A sum of squares for a Heisenberg magnet on a triangle with three tails

Site i has spin sᵢ and spin vector Sᵢ (ħ = 1). Enclose the lowest eigenvalue E₀ of
  H = 3S₁·S₂ + 3S₁·S₃ + 2S₁·S₄ + 3S₂·S₃ + 2S₂·S₅ + 2S₃·S₆, with all spins 1/2

Bounds are rounded outwards (lower ones down, upper ones up). Percentages come from the rounded numbers as printed.

The aim is to write the energy as a constant plus squares A†A, whose means cannot be negative. Write [i j] for 4Sᵢ·Sⱼ. For spins ½, [i j]² = 3 − 2[i j] and [i j][j k] + [j k][i j] = 2[i k]. H is unchanged by the site permutations (1 2 3)(4 5 6) and (1 2)(4 5). Average the ground state over the group that these generate, and write ≃ between operators that then have equal means. Let K = 4H ≃ 9[1 2] + 6[1 4], and take
  A₁ = 10 + 2[1 2] − 2[1 6] + 2[2 3] + 3[2 5] + [3 4] + [3 5]
    A₁² = 169 + 32[1 2] − 48[1 6] + 38[2 3] + 46[2 5] + 18[3 4] + 30[3 5] − 8[2 6] + 8[1 3] + 12[1 5] + 4[1 2][3 4] + 4[1 2][3 5] − 8[1 6][2 3] − 12[1 6][2 5] − 4[1 6][3 4] − 4[1 6][3 5] + 4[2 4] + 6[2 5][3 4] + 2[4 5] ≃ 169 + 78[1 2] + 8[1 5] + 46[1 4] − 6[1 4][2 6] − 4[1 5][2 4] − 4[1 6][2 4] + 2[4 5]
  A₂ = 2[1 5] + 2[1 6] + 2[2 4] + 2[3 4] + [3 6] + 2[4 6] − [5 6]
    A₂² = 66 − 12[1 5] + 6[5 6] + 8[1 5][2 4] + 8[1 5][3 4] + 4[1 5][3 6] + 8[1 5][4 6] − 12[1 6] + 8[1 6][2 4] + 8[1 6][3 4] + 4[1 3] + 8[1 4] − 8[2 4] + 8[2 3] + 4[2 4][3 6] + 8[2 6] − 4[2 4][5 6] − 4[3 4] − 4[4 6] + 6[3 6] − 4[3 4][5 6] − 2[3 5] − 4[4 5] ≃ 66 − 30[1 5] − 2[4 5] + 16[1 5][2 4] + 16[1 6][2 4] + 8[1 4][2 6] + 12[1 2] + 14[1 4]
Let W = 4A₁² + A₂², and compare it with the energy term by term:
operator | coefficient in W | in 36K
[1 2] | 4·78 + 12 = 324 | 324
[1 4] | 4·46 + 14 = 198 | 216
[1 5] | 4·8 − 30 = 2 | 0
[1 4][2 6] | 4·(−6) + 8 = −16 | 0
[1 5][2 4] | 4·(−4) + 16 = 0 | 0
[1 6][2 4] | 4·(−4) + 16 = 0 | 0
[4 5] | 4·2 − 2 = 6 | 0
1 | 4·169 + 66 = 742 | 0
So 36K ≃ W − 742 + 18[1 4] − 2[1 5] + 16[1 4][2 6] − 6[4 5]. As ⟨W⟩ ≥ 0 and each bracket is −3 or 1, 4E₀ ≥ (−742 − 54 − 2 − 48 − 6)/36 = −71/3 ≥ −23.6667.

For an upper bound, take 4a − b − c, where a = (1,4)(2,5)(3,6), b = (1,5)(2,6)(3,4), c = (1,6)(2,4)(3,5) are products of singlets (↑↓ − ↓↑)/√2. Between two of them, Sᵢ·Sⱼ is −3/4 or 3/4 times the overlap if their bonds link i to j in an odd or even number of steps, and otherwise 0. So
  ⟨a|H|a⟩ = (3/4)(−2 − 2 − 2) = −9/2
  ⟨a|b⟩ = 1/4, ⟨a|H|b⟩ = (3/16)(3 + 3 − 2 + 3 − 2 − 2) = 9/16
  ⟨a|c⟩ = 1/4, ⟨a|H|c⟩ = (3/16)(3 + 3 − 2 + 3 − 2 − 2) = 9/16
  ⟨b|H|b⟩ = (3/4)(0) = 0
  ⟨b|c⟩ = 1/4, ⟨b|H|c⟩ = (3/16)(3 + 3 − 2 + 3 − 2 − 2) = 9/16
  ⟨c|H|c⟩ = (3/4)(0) = 0
and ⟨H⟩ = [16·(−9/2) − 8·(9/16) − 8·(9/16) + 2·(9/16)]/[16 − 8·(1/4) − 8·(1/4) + 1 + 2·(1/4) + 1] = −639/116 ≤ −5.5086.

Hence −5.9167 ≤ E₀ ≤ −5.5086, a gap of 7.4% of the trial energy's depth below the spectrum's mean (at 0). Numerically (uncertified) E₀ ≈ −5.5104, so the lower bound has over 99% of the slack.